Onsager's bound for 17 line charges in an anisotropic harmonic trap

17 classical line charges (or point vortices) move in a plane: 15 of kind A (charge q = 1) and 2 of kind B (charge q = 3). A pair at distance r has the energy −qq′ ln r, and the trap gives each particle q(x² + 4y²)/2. Enclose the lowest energy E₀.

Bounds are rounded outwards (lower ones down, upper ones up). Gaps come from the printed bounds.

Onsager's idea is to smear each charge over a disc of radius a. By Newton's theorem that can only lower the repulsions, and it adds the self-energy q²(1/8 − ½ ln a). The result is a charged fluid, whose energy is convex in its density, so it can't lie below the fluid's equilibrium.

The fluid. A uniform ellipse with charge Q = 21 and semi-axes X, Y has the inner field 2Q(x/X, y/Y)/(X + Y). To cancel the trap it needs X(X + Y) = 42 and Y(X + Y) = 21/2. So (X + Y)² = 105/2, X = 5.7966 and Y = 1.4491. Its energy is Q²[3/8 − ½ ln((X + Y)/2)] = 441[3/8 − ¼ ln(105/8)] = −118.466.

Smearing also raises a particle's trap energy by (5/8)qa². The two costs are least at a² = (2/5)q, when the disc has the fluid's density, and then total q²(3/8 − ½ ln a). The table uses the unrounded a.
kind | a | cost each | cost in all
A | 0.6325 | 0.60407 | 9.061
B | 1.0954 | 2.96478 | 5.930
Subtracting 14.991 gives E₀ ≥ −133.457.

The best of 300 numerical descents gives −133.457 ≤ E₀ ≤ −133.255. Smearing adds 3.300 to each of its second moments Σqx², which the table compares with the fluid's.
axis | fluid's edge | farthest particle | fluid's moment | crystal's | smeared crystal's
x | 5.80 | 5.20 | 176.4 | 172.9 | 176.2
y | 1.45 | 0.99 | 11.03 | 7.787 | 11.09

Overlapping discs account for 12.6% of the gap (uncertified, from unrounded values): 16 AA pairs within 1.26, the closest at 1.06 (4.9%) and 7 AB pairs within 1.73, the closest at 1.45 (7.7%). The rest is the smeared crystal's energy above the fluid's. Relative to Σq² = 33, the gap is 0.61%. Other shapes, each at its best size, do no better:
smearing | lower bound | gap
hollow rings | −135.05 | 5.4%
Gaussian clouds | −134.094 | 2.5%
discs of one radius, 0.793 | −134.68 | 4.3%